Ground-state bootstrap of a star of quartic oscillators

On the whole of ℝ⁴, with ħ = 1, H = ½(p_x² + p_y² + p_z² + p_w²) + V and
  V = (x² + y² + z² + w²) + 0.25(x⁴ + y⁴ + z⁴ + w⁴) + 0.25[(x − w)² + (x − y)² + (x − z)²] − 0.25(x + y + z + w).
Bound the ground energy E₀ on both sides.

Bounds, including derived ones, are rounded outwards (lower ones down, upper ones up). Widths and growth factors come from the printed numbers, and keep two significant digits.

Expanded, V = 0.25x⁴ + 0.25y⁴ + 0.25z⁴ + 0.25w⁴ + 1.75x² − 0.5xy − 0.5xz − 0.5xw + 1.25y² + 1.25z² + 1.25w² − 0.25x − 0.25y − 0.25z − 0.25w. The ground state is invariant under (z, w) → (w, z) and (y, z) → (z, y). The partial derivatives of V are
  V_x = x³ + 3.5x − 0.5y − 0.5z − 0.5w − 0.25
  V_y = y³ − 0.5x + 2.5y − 0.25
  V_z = z³ − 0.5x + 2.5z − 0.25
  V_w = w³ − 0.5x + 2.5w − 0.25
Stationarity, ⟨[H, O]⟩ = 0, gives
  O = xp_x: ⟨p_x²⟩ = ⟨x⁴⟩ + 3.5⟨x²⟩ − 0.5⟨xy⟩ − 0.5⟨xz⟩ − 0.5⟨xw⟩ − 0.25⟨x⟩
  O = yp_y: ⟨p_y²⟩ = ⟨y⁴⟩ − 0.5⟨xy⟩ + 2.5⟨y²⟩ − 0.25⟨y⟩
  O = p_x: ⟨x³⟩ + 3.5⟨x⟩ − 0.5⟨y⟩ − 0.5⟨z⟩ − 0.5⟨w⟩ − 0.25 = 0
  O = p_y: ⟨y³⟩ − 0.5⟨x⟩ + 2.5⟨y⟩ − 0.25 = 0
  O = xp_y − yp_x: −⟨x³y⟩ + ⟨xy³⟩ − 0.5⟨x²⟩ − ⟨xy⟩ + 0.5⟨y²⟩ + 0.5⟨yz⟩ + 0.5⟨yw⟩ − 0.25⟨x⟩ + 0.25⟨y⟩ = 0
  O = xp_z − zp_x: −⟨x³z⟩ + ⟨xz³⟩ − 0.5⟨x²⟩ − ⟨xz⟩ + 0.5⟨yz⟩ + 0.5⟨z²⟩ + 0.5⟨zw⟩ − 0.25⟨x⟩ + 0.25⟨z⟩ = 0
So E₀ = ⟨ε⟩, with ε = 0.75x⁴ + 0.75y⁴ + 0.75z⁴ + 0.75w⁴ + 3.5x² − xy − xz − xw + 2.5y² + 2.5z² + 2.5w² − 0.375x − 0.375y − 0.375z − 0.375w.

Every state has ⟨O†O⟩ ≥ 0, and the ground state also has ⟨O†[H, O]⟩ ≥ 0, as O cannot lower its energy. For O = ∂_x + W, with a polynomial W, these are ⟨P⟩ ≥ 0 and ⟨N⟩ ≥ 0, where
  P = xV_x + W² − W_x, N = ½V_xx − 2WV_x + 0.5|∇W|², and likewise in the other variables.

From below:
  O = ∂_x − 0.15 + 1.9x − 0.14y − 0.14z − 0.14w + 0.05x²: P₁ = 1.0025x⁴ + 0.19x³ − 0.014x²y − 0.014x²z − 0.014x²w + 7.095x² − 1.032xy − 1.032xz − 1.032xw + 0.0196y² + 0.0392yz + 0.0392yw + 0.0196z² + 0.0392zw + 0.0196w² − 0.92x + 0.042y + 0.042z + 0.042w − 1.8775
  O = ∂_y − 0.15 − 0.14x + 1.7y − 0.01z − 0.01w + 0.05y²: P₂ = 1.0025y⁴ − 0.014xy² + 0.17y³ − 0.001y²z − 0.001y²w + 0.0196x² − 0.976xy + 0.0028xz + 0.0028xw + 5.375y² − 0.034yz − 0.034yw + 0.0001z² + 0.0002zw + 0.0001w² + 0.042x − 0.86y + 0.003z + 0.003w − 1.6775
  O = ∂_z − 0.15 − 0.14x − 0.01y + 1.7z − 0.01w + 0.05z²: P₃ = 1.0025z⁴ − 0.014xz² − 0.001yz² + 0.17z³ − 0.001z²w + 0.0196x² + 0.0028xy − 0.976xz + 0.0028xw + 0.0001y² − 0.034yz + 0.0002yw + 5.375z² − 0.034zw + 0.0001w² + 0.042x + 0.003y − 0.86z + 0.003w − 1.6775
  O = ∂_w − 0.15 − 0.14x − 0.01y − 0.01z + 1.7w + 0.05w²: P₄ = 1.0025w⁴ − 0.014xw² − 0.001yw² − 0.001zw² + 0.17w³ + 0.0196x² + 0.0028xy + 0.0028xz − 0.976xw + 0.0001y² + 0.0002yz − 0.034yw + 0.0001z² − 0.034zw + 5.375w² + 0.042x + 0.003y + 0.003z − 0.86w − 1.6775
  ε − 0.5P₁ − 0.5P₂ − 0.5P₃ − 0.5P₄ = 0.24875x⁴ + 0.24875y⁴ + 0.24875z⁴ + 0.24875w⁴ − 0.095x³ + 0.007x²y + 0.007x²z + 0.007x²w + 0.007xy² + 0.007xz² + 0.007xw² − 0.085y³ + 0.0005y²z + 0.0005y²w + 0.0005yz² + 0.0005yw² − 0.085z³ + 0.0005z²w + 0.0005zw² − 0.085w³ − 0.0769x² + 0.0012xy + 0.0012xz + 0.0012xw − 0.1974y² + 0.0143yz + 0.0143yw − 0.1974z² + 0.0143zw − 0.1974w² + 0.022x + 0.031y + 0.031z + 0.031w + 3.455
This is 3.3 plus a sum of squares, whose exact Gram matrix has size 9.
Hence E₀ ≥ 3.3.

From above:
  O = ∂_x + 2.1x + 0.01y + 0.01z + 0.01w: N₅ = −4.2x⁴ − 0.02x³y − 0.02x³z − 0.02x³w − 13.2x² + 2.03xy + 2.03xz + 2.03xw + 0.01y² + 0.02yz + 0.02yw + 0.01z² + 0.02zw + 0.01w² + 1.05x + 0.005y + 0.005z + 0.005w + 3.95515
  O = ∂_y + 0.01x + 1.9y + 0.01z + 0.01w: N₆ = −0.02xy³ − 3.8y⁴ − 0.02y³z − 0.02y³w + 0.01x² + 1.85xy + 0.01xz + 0.01xw − 8y² − 0.05yz − 0.05yw + 0.005x + 0.95y + 0.005z + 0.005w + 3.05515
  O = ∂_z + 0.01x + 0.01y + 1.9z + 0.01w: N₇ = −0.02xz³ − 0.02yz³ − 3.8z⁴ − 0.02z³w + 0.01x² + 0.01xy + 1.85xz + 0.01xw − 0.05yz − 8z² − 0.05zw + 0.005x + 0.005y + 0.95z + 0.005w + 3.05515
  O = ∂_w + 0.01x + 0.01y + 0.01z + 1.9w: N₈ = −0.02xw³ − 0.02yw³ − 0.02zw³ − 3.8w⁴ + 0.01x² + 0.01xy + 0.01xz + 1.85xw − 0.05yw − 0.05zw − 8w² + 0.005x + 0.005y + 0.005z + 0.95w + 3.05515
  −ε − 0.25N₅ − 0.29N₆ − 0.29N₇ − 0.29N₈ − 0.04V_x − 0.04V_y − 0.04V_z − 0.04V_w = 0.3x⁴ + 0.005x³y + 0.005x³z + 0.005x³w + 0.0058xy³ + 0.0058xz³ + 0.0058xw³ + 0.352y⁴ + 0.0058y³z + 0.0058y³w + 0.0058yz³ + 0.0058yw³ + 0.352z⁴ + 0.0058z³w + 0.0058zw³ + 0.352w⁴ − 0.04x³ − 0.04y³ − 0.04z³ − 0.04w³ − 0.2087x² − 0.0498xy − 0.0498xz − 0.0498xw − 0.1825y² + 0.024yz + 0.024yw − 0.1825z² + 0.024zw − 0.1825w² + 0.02815x + 0.01535y + 0.01535z + 0.01535w − 3.606768
This is −3.76 plus a sum of squares, whose exact Gram matrix has size 15.
Hence E₀ ≤ 3.76.

Give weight 1 to x, y, z and w and weight 2 to each momentum. Both conditions, for all O up to a total weight, and stationarity, for products of two such O, form a semidefinite program in the moments. Its least and greatest ⟨H⟩ bound E₀, and its duals are checked exactly. The width between the bounds is relative to the zero-point energy, E₀ − min V ≈ 3.55.

constraints | free moments | lower | upper | width | seconds
⟨V⟩ with position moments only | 24 | −0.0623 | none | — | 0.02
weight 2, without ⟨O†[H, O]⟩ ≥ 0 | 21 | 3.33 | none | — | 0.06
weight 2 (19 operators) | 32 | 3.33 | 3.69 | 0.10 | 0.1
weight 3 (55 operators) | 107 | 3.48688 | 3.4924 | 0.0016 | 2
weight 4 (140 operators) | 246 | 3.48714133 | 3.487159 | 5.0×10⁻⁶ | 49

Trial states give E₀ ≤ 3.501 (Hartree product) and E₀ ≤ 3.48714169 (15 oscillator states a variable). The bootstrap's upper bound passes the first at weight 3.

With constraints left out at weight 3, each bound's distance from the opposite end of the best interval, [3.48714133, 3.48714169], grows by the factor in brackets:

restriction | lower | upper
no O above weight 2 mixes variables | 3.48679 (×1.3) | 3.4927 (×1.1)
no O above weight 2 mixes three variables | 3.48688 (×1.0) | 3.4924 (×1.0)
⟨O†O⟩ only to weight 2 | 3.33 (×600) | 3.69 (×39)
no O of weight 3 acts on x | 3.455 (×120) | 3.531 (×8.3)
no O of weight 3 acts on y, z or w | 3.36 (×490) | 3.65 (×31)

The same constraints bound other means. The further columns are uncertified.

mean of | certified at weight 3 | a loose optimum at weight 2, without ⟨O†[H, O]⟩ ≥ 0 | Hartree product state
x | [0.09063, 0.09145] | 0.088 | 0.091
y | [0.0891, 0.0903] | 0.086 | 0.090
x² | [0.25521, 0.25603] | 0.27 | 0.25
y² | [0.2833, 0.2848] | 0.31 | 0.28
xy | [0.02563, 0.02616] | 0.030 | 0.0082
zw | [0.00968, 0.01040] | 0.010 | 0.0080
x⁴ | [0.1903, 0.1946] | 0.082 | 0.18
p_x² | [1.0247, 1.0265] | 0.97 | 1.03

The covariance of x and y is in [0.01737, 0.01809], so they are correlated. The variance of x is at least 0.246, so the dipole sum rule makes its polarizability at least 4 × 0.246² ≥ 0.242. The harmonic approximation min V + ½Σω, with min V ≈ −0.062 and ω ≈ 1.43, 1.60, 1.60, 2.01, gives 3.258, which is provably too low.